Slowest relaxation of a stirred mixture of 3 species

N particles react by
2A ⇌ A + B, k = 3 forward, 1 back
2A ⇌ B + C, k = 3 forward, 1 back
A + B ⇌ 2C, k = 1 forward, 3 back
A + C ⇌ 2B, k = 9 forward, 1 back
at rates k·nn′/N, or k·n(n − 1)/N for like reactants. Bound the master equation's least nonzero decay rate Δ, over all compositions, as N → ∞.

All bounds are rounded outwards (lower ones down, upper ones up). The percentage width comes from the printed bounds.

Write dp/dt = −Hp/N. Detailed balance holds at A:B:C = 1:3:1, so H is similar to a sum of positive terms hᵢⱼ, one for each pair of particles. Two particles: H = [[12,−1,−1,0], [−6,2,0,−6], [−6,0,1,0], [0,−1,0,6]] on AA,AB,BC,CC; H = [[9,−2], [−9,2]] on AC,BB. So a pair term has norm at most 13.083.

Upper bounds. The fractions obey a′ = −9a² − 9ac + b² + 2bc + 3c², b′ = 6a² − 2ab + 18ac − 2b² − bc + 3c², c′ = 3a² + 2ab − 9ac + b² − bc − 6c². Near an equilibrium, linear observables are eigenfunctions up to an error of order 1/√N, so each nonzero eigenvalue x of the linearized dynamics is at least Δ. Its matrix is minus the Jacobian. For example, by composition A:B:C,
1:3:1 has [[27,−8,−3], [−24,15,−21], [−3,−7,24]]/5, x(5x² − 66x + 213) = 0, so Δ ≤ (33 − 2√6)/5 ≤ 5.6203.

Lower bounds. H² sums products of pair terms that coincide (≥ 0), share one particle (T) or are disjoint (R ≥ 0). If T + tR ≥ κH for n particles and some fixed t, averaging over the n-subsets of N particles gives T + tR(n − 3)/(N − 3) ≥ κH(N − 2)/(n − 2). For large N the left side is at most H², so Δ ≥ κ/(n − 2). For n = 3, κ is the least generalized eigenvalue away from the zero mode. On the class of connected states on which H acts:
AAA,AAB,AAC,ABB,ABC,ACC,BBB,BBC,BCC,CCC: H = [[36,−2,0,0,−1,0,0,0,0,0], [−18,16,0,−2,0,−6,0,−2,0,0], [0,0,30,−2,−1,0,0,0,−2,0], [0,−6,−18,6,0,0,0,0,−6,0], [−18,0,−6,0,12,0,−6,0,0,−18], [0,−2,0,0,0,24,0,−2,0,0], [0,0,0,0,−9,0,6,0,0,0], [0,−6,0,0,0,−18,0,4,0,0], [0,0,−6,−2,0,0,0,0,8,0], [0,0,0,0,−1,0,0,0,0,18]], T = [[882,−76,6,4,−35,6,6,4,0,18], [−684,140,36,−16,12,−156,0,−2,6,0], [18,12,600,−46,−28,0,6,0,−38,0], [108,−48,−414,42,18,36,0,0,0,0], [−630,24,−168,12,118,0,−42,0,0,−396], [18,−52,0,4,0,384,0,−30,0,0], [162,0,54,0,−63,0,24,0,0,162], [108,−6,0,0,0,−270,0,28,0,0], [0,6,−114,0,0,0,0,0,32,0], [18,0,0,0,−22,0,6,0,0,216]], κ = −4.183
That proves nothing.

Lower bounds on Δ as n grows. Knabe's version uses only the n-particle gap ε and the pair term's norm, and the other columns are κ/(n − 2):
n | largest matrix | gap ε of H ≥ | Knabe (ε − 13.083)/(n − 2) | t = 0 | t = 1 | t = 100 | seconds
3 | 10 | 0.7173 | none | fails (≈ −4.2) | fails (≈ −4.2) | fails (≈ −4.2) | 0.01
4 | 15 | 2.086 | none | fails (≈ −2.2) | fails (≈ −1.4) | 2.27 | 0.02
5 | 21 | 4.04 | none | fails (≈ −1.2) | fails (≈ −0.20) | 5.583 | 0.02
7 | 36 | 9.504 | none | fails (≈ −0.32) | 1.09 | 5.606 | 0.03
10 | 66 | 21.28 | 1.02 | 0.227 | 2.21 | 5.6125 | 0.04
15 | 136 | 50.44 | 2.87 | 0.541 | 3.61 | 5.6157 | 0.08
25 | 351 | 132.8 | 5.20 | 0.731 | 5.42 | 5.6178 | 0.6

So 5.6178 ≤ Δ ≤ 5.6203, a width of 0.044% of the upper bound. A worst state (uncertified) at n = 25, t = 100 has mean composition 20:58:22%, against 20:60:20% for the best equilibrium above.